Relaxation rate of a facilitated spin chain with a softened constraint

In equilibrium the sites of an infinite chain independently hold 0 or 1, with probabilities 1/5 and 4/5. Site i is redrawn at rate 1 if at least one of the sets {i − 1, i + 3}, {i + 2, i + 3} and {i − 1, i + 1, i + 2} holds only 1's, and at rate 1/10 otherwise. Bound the generator's gap Δ.

All bounds are rounded outwards (lower ones down, upper ones up). The percentage width comes from the printed bounds, as does the percentage after “at least”, which is rounded down.

Minus the generator is H = Σhᵢ, where hᵢ = g(1 − average over site i), and the rate g depends on the context, which is written with a dot for that site. Comparison with independent sites gives Δ ≥ 1/10.

On 2 free sites (in parentheses) between fixed ones, the slowest blocks of H are
0(00,01,10,11)000 (and 3 more with this spectrum): [[8,−4,−4,0], [−1,5,0,−4], [−1,0,5,−4], [0,−1,−1,2]]/50, eigenvalues 0, 1/10 (×2), 1/5
0(00,01,10,11)001 (and 3 more with this spectrum): [[8,−4,−4,0], [−1,5,0,−4], [−1,0,41,−40], [0,−1,−10,11]]/50, characteristic polynomial x(10x − 1)(500x² − 600x + 91), eigenvalues 0, 1/10, (30 − √445)/50, (30 + √445)/50
0(00,01,10,11)011 (and 1 more with this spectrum): [[44,−40,−4,0], [−10,14,0,−4], [−1,0,41,−40], [0,−1,−10,11]]/50, eigenvalues 0, 1/10, 1, 11/10
0(00,01,10,11)110 (and 1 more with this spectrum): [[44,−4,−40,0], [−1,41,0,−40], [−10,0,50,−40], [0,−10,−10,20]]/50, characteristic polynomial x(x − 1)(50x² − 105x + 46), eigenvalues 0, (21 − √73)/20, 1, (21 + √73)/20
1(00,01,10,11)101: [[8,−4,−4,0], [−1,41,0,−40], [−1,0,41,−40], [0,−10,−10,20]]/50, characteristic polynomial x(50x − 41)(50x² − 69x + 10), eigenvalues 0, 0.165, 41/50, 1.22

On 3 free sites, the slowest blocks of H are
0(000,001,010,011,100,101,110,111)000: [[12,−4,−4,0,−4,0,0,0], [−1,9,0,−4,0,−4,0,0], [−1,0,9,−4,0,0,−4,0], [0,−1,−1,6,0,0,0,−4], [−1,0,0,0,9,−4,−4,0], [0,−1,0,0,−1,6,0,−4], [0,0,−1,0,−1,0,6,−4], [0,0,0,−1,0,−1,−1,3]]/50, eigenvalues 0, 1/10 (×3), 1/5 (×3), 3/10
0(000,001,010,011,100,101,110,111)001 (and 1 more with this spectrum): [[12,−4,−4,0,−4,0,0,0], [−1,9,0,−4,0,−4,0,0], [−1,0,45,−40,0,0,−4,0], [0,−1,−10,15,0,0,0,−4], [−1,0,0,0,9,−4,−4,0], [0,−1,0,0,−1,6,0,−4], [0,0,−1,0,−1,0,42,−40], [0,0,0,−1,0,−1,−10,12]]/50, characteristic polynomial x(10x − 1)²(5x − 1)(500x² − 600x + 91)(125x² − 175x + 39), eigenvalues 0, 1/10 (×2), (30 − √445)/50, 1/5, (35 − √445)/50, …

Upper bounds. A test function Σₓe^(ikx)uₓ gives Δ ≤ f/S, its Dirichlet form over its variance, per site. Below, [w] is 1 where the string w occurs and 0 elsewhere. For u = [0] at k = 0, f sums probability × rate × |change|² over one direction of each move that contributes: (1→0)010 16/625 × 1/50 × 1; (1→0)011 64/625 × 1/5 × 1; 0(1→0)00 4/625 × 1/50 × 1; 0(1→0)10 16/625 × 1/50 × 1; 0(1→0)110 64/3125 × 1/50 × 1; 0(1→0)111 256/3125 × 1/5 × 1; 1(1→0)000 16/3125 × 1/50 × 1; 1(1→0)001 64/3125 × 1/5 × 1; 1(1→0)100 64/3125 × 1/50 × 1; 1(1→0)101 256/3125 × 1/5 × 1; 1(1→0)11 256/625 × 1/5 × 1. S is the Fourier sum of the covariances at all distances, and both come from unrounded values. The best few distinct bounds from each length of string, with k the best multiple of π/2 or π/3 for each u:
u | mean | covariance at distance 0, 1, … | k | S | f | Δ ≤
[0] | 1/5 | 4/25 | 0 | 4/25 | 0.1413 | 0.884
[01] | 4/25 | 84/625, −16/625 | π | 116/625 | 0.1723 | 0.929
[11] | 16/25 | 144/625, 64/625 | 0 | 272/625 | 6768/15625 | 423/425
[101] | 16/125 | 0.112, −256/15625, 64/15625 | π | 2384/15625 | 56144/390625 | 0.943
[111] | 64/125 | 0.250, 0.147, 0.0655 | 0 | 2112/3125 | 0.746 | 1.11
[0010] | 4/625 | 0.00636, −16/390625, −16/390625, 64/390625 | 2π/3 | 0.00677 | 0.00673 | 0.995
[00000] | 1/3125 | 0.000320, 0.0000639, 0.0000127, 2.46×10⁻⁶, … | 0 | 0.000479 | 0.000530 | 1.11
[010010] | 16/15625 | 0.00102, −1.05×10⁻⁶, −1.05×10⁻⁶, 0.0000317, … | 0 | 0.00109 | 0.00118 | 1.09
Optimizing u on 2, 3, 7, 9 sites (2, 4, 64, 256 parameters, 0.9 s) gives Δ ≤ 0.853, 0.836, 0.571, 0.565 at k = 0.

Lower bounds. Let εₘ be the least nonzero level of m consecutive terms with the worst fixed boundary. Terms more than 3 apart commute, so their products are ≥ 0, and ‖h‖ ≤ 1. Squaring the block and adding its translates, as Knabe did, then gives Δ ≥ (mεₘ − 3²)/(m − 3), which no length below makes positive. More flexibly, a semidefinite program makes Σᵢⱼhᵢhⱼ/(m − |i − j|) − γΣhᵢ/m + Y⊗1 − 1⊗Y ≥ 0 on the block, where Y acts on the excited states of m − 1 terms, within each class of strings that they connect. Over all translates Y cancels and only distant products are missing, so H² ≥ γH and Δ ≥ γ.
m | largest matrix | εₘ ≥ | that boundary | unknowns in Y | γ | seconds
4 | 16 | 1/10 | 0…000 | 448 | 0.308 | 0.3
5 | 32 | 1/10 | 0…000 | 1920 | 0.356 | 3
6 | 64 | 1/10 | 0…000 | 7936 | 0.466 | 102
7 | 128 | 0.099999 | 0…000 | – | not run | 0.2
8 | 256 | 0.099999 | 0…000 | – | not run | 0.6

What mattered at m = 5. Each version of that inequality is limited by a worst block state (uncertified), whose products at distance 0, 1, … add up to about the best γ, in units of its energy. With Y = 0 it has 67, ≈0, 12, 21, <1% of its energy on successive terms, whereas Y forces equal shares.
version | % of its energy in the leading contexts | products by distance | γ
Y = 0 | 0·111: 44, 1·111: 24, 0·011: 10, 0·110: 6, the rest: 16 | 0.8580, 0.0260, −0.2940, −0.5330, 0.0022 | 0.0592
no products beyond distance 3 | 1·010: 18, 0·100: 15, 0·101: 14, 1·100: 14, the rest: 39 | 0.163, 0.024, 0.064, 0.066 | 0.316
full | 1·010: 20, 0·100: 17, 1·100: 14, 0·101: 13, the rest: 36 | 0.176, 0.019, 0.055, 0.072, 0.033 | 0.356

So 0.466 ≤ Δ ≤ 0.565, a width of 18% of the upper bound. The level ε₈ ≤ 0.100001, with ≈0, ≈0, ≈0, ≈0, ≈0, ≈0, 40, 60% of its energy on successive terms (averaged over its degenerate states), lies at least 78% below Δ: the ends put it inside the bulk gap.